Ground-space overlaps and the gap of a 5-state chain with a matrix-product ground state

On an infinite chain with the states |0⟩, |1⟩, |2⟩, |3⟩, |4⟩, Ω has amplitudes ⋯A(s₁)A(s₂)⋯, where
A(0) = [[0,0,0], [2,0,0], [0,−2,0]]
A(1) = [[3,0,0], [0,1,0], [0,0,0]]
A(2) = [[0,0,2], [0,0,0], [0,1,0]]
A(3) = [[0,0,0], [0,0,1], [1,0,0]]
A(4) = [[0,0,0], [0,1,0], [0,0,−2]]
In H = Σhᵢ, each h projects 2 adjacent sites on the kernel of their density matrix in Ω. Bound the bulk gap Δ.

All bounds are rounded outwards (lower ones down, upper ones up). Percentages come from the printed bounds.

The entries of A(s₁)A(s₂) give the 2-site states that occur in Ω:
(1,1): 9|11⟩ + 2|23⟩
(1,2): −4|20⟩ + 2|22⟩
(1,3): 6|12⟩ − 4|24⟩
(2,1): 6|01⟩ + 2|10⟩ + |33⟩ + 2|40⟩
(2,2): |11⟩ + |14⟩ − 2|30⟩ + |32⟩ + |41⟩ + |44⟩
(2,3): 4|02⟩ + |13⟩ − 2|34⟩ + |43⟩
(3,1): −4|00⟩ + 2|20⟩ + 3|31⟩ − 2|43⟩
(3,2): −2|01⟩ − 2|04⟩ + |21⟩ + |24⟩ + 4|40⟩ − 2|42⟩
(3,3): −2|03⟩ + |23⟩ + 2|32⟩ + 4|44⟩
They span 9 of 25 dimensions. Products of length 2 span all 3×3 matrices and 3 sites have exactly 9 zero-energy states. So on any longer stretch those differ only by their end indices, and Ω is the infinite chain's only one.

Lower bounds. Let εₘ be the least nonzero level of m consecutive terms with open ends. Terms more than 1 apart commute, so their products are ≥ 0, and ‖h‖ ≤ 1. Squaring the block and adding its translates, as Knabe did, then gives Δ ≥ (mεₘ − 1)/(m − 1), which no length below makes positive. A semidefinite program also finds a γ for which H² − γH splits into positive m-term pieces and positive distant products, so Δ ≥ γ.
m | largest matrix | εₘ ≥ | unknowns in the program | γ | seconds
2 | 42 | 0.1154 | 51 | fails (≈ −0.37) | 0.04
3 | 209 | 0.1198 | 2301 | 0.0994 | 5

The transfer map E(X) = ΣA(s)XA(s)ᵀ is [[9,0,4], [4,2,1], [1,5,4]] on X₁₁,X₂₂,X₃₃ and [[3,0,0], [−4,−2,1], [0,2,0]] on X₁₂,X₂₃,X₃₁ (likewise transposed). From (x − 3)²(x − 11)(x² + 2x − 2)²(x² − 4x + 9) = 0 its top eigenvalue is λ = 11, with left eigenvector L = diag(29, 10, 18) and right R = diag(2, 1, 1). The next in modulus is 3, so the correlation length is 0.770.

Inner products of n-site ground states are entries of Eⁿ, here block by block:
E²: [[85,20,52], [45,9,22], [33,30,25]]; [[9,0,0], [−4,6,−2], [−8,−4,2]]
E³: [[897,300,568], [463,128,277], [442,185,262]]; [[27,0,0], [−36,−16,6], [−8,12,−4]]
They fix δ = ‖G_XY G_YZ − G_XYZ‖, where G projects on the zero-energy states of adjacent stretches X, Y, Z. Following Fannes, Nachtergaele and Werner, cover the chain by blocks XY of m terms, s = |X| = |Z| sites apart. Each is at least εₘ(1 − G), and those projectors add up to an operator with gap at least 1 − 2δ. Averaging over the s placements gives Δ ≥ (s/m)εₘ(1 − 2δ):
2+1+2 sites: δ ≤ 0.783, no bound
2+2+2 sites: δ ≤ 0.229, Δ ≥ (2/3)·0.1198·0.542 ≥ 0.0432
Nachtergaele's martingale method instead sorts an excitation by the leftmost site Z at which it leaves the ground space. If YZ has n sites and m terms, X is infinite and δ√n < 1, then Δ ≥ εₘ(1 − δ√n)²/m:
∞+2+1 sites: δ ≤ 0.273, δ√3 ≤ 0.473, Δ ≥ 0.1154·0.527²/2 ≥ 0.0160
∞+3+1 sites: δ ≤ 0.0754, δ√4 ≤ 0.151, Δ ≥ 0.1198·0.849²/3 ≥ 0.0287

One site has density matrix [[76,0,−18,0,0], [0,266,0,0,5], [−18,0,67,0,0], [0,0,0,23,0], [0,5,0,0,41]]/473. A single mode Σₓe^(ikx)(Oₓ − ⟨O⟩)Ω is orthogonal to Ω, so Δ is at most its energy f/S, where f and S are the Fourier sums over all x of ⟨O₀†HOₓ⟩ and of the connected Cₓ = ⟨O₀†Oₓ⟩. Cₓ and S come from unrounded values. The 9 best distinct bounds from the |s⟩⟨t|, with k the best multiple of π/2 or π/3 for each O:
O | ⟨O⟩ | C₀, C₁, C₂ | f | k | S | Δ ≤
|0⟩⟨0| | 76/473 | 0.135, 0.0295, −0.00765 | 0.101 + 0.0271 cos k | π/3 | 0.183 | 0.626
|0⟩⟨1| | 0 | 266/473, 120/5203, 0.00629 | 0.549 − 0.212 cos k | 0 | 296/473 | 0.539
|0⟩⟨3| | 0 | 23/473, 0, 80/57233 | 0.0261 + 0.00108 cos k | π | 0.0521 | 0.481
|0⟩⟨4| | 0 | 41/473, −72/5203, 0.00252 | 0.07645 + 0.003933 cos k | π | 0.1212 | 0.599
|1⟩⟨0| | 0 | 76/473, 120/5203, 0.00629 | 0.1642 − 0.02231 cos k | 0 | 106/473 | 0.634
|1⟩⟨1| | 266/473 | 0.246, 0.136, 0.0596 | 0.112 + 0.0275 cos k | 0 | 0.658 | 0.213
|1⟩⟨2| | 0 | 67/473, 0, 0.00304 | 0.14750 + 0.0029061 cos k | π | 0.14923 | 0.969
|2⟩⟨2| | 67/473 | 0.122, −0.00892, −0.00928 | 0.1121 − 0.06137 cos k | π/3 | 0.1279 | 0.637
|4⟩⟨4| | 41/473 | 0.0792, 0.0211, 0.00622 | 0.08378 + 0.008413 cos k | 0 | 0.1345 | 0.686
Optimizing a plane wave of one tensor that replaces the A's on 1, 2, 3 sites (36, 180, 900 parameters, 4 s) gives Δ ≤ 0.138, 0.125, 0.123 at k = 0.

So 0.0994 ≤ Δ ≤ 0.123, a width of 19% of the upper bound. Overlapping blocks reach 35% of the upper bound, and the martingale method 23%.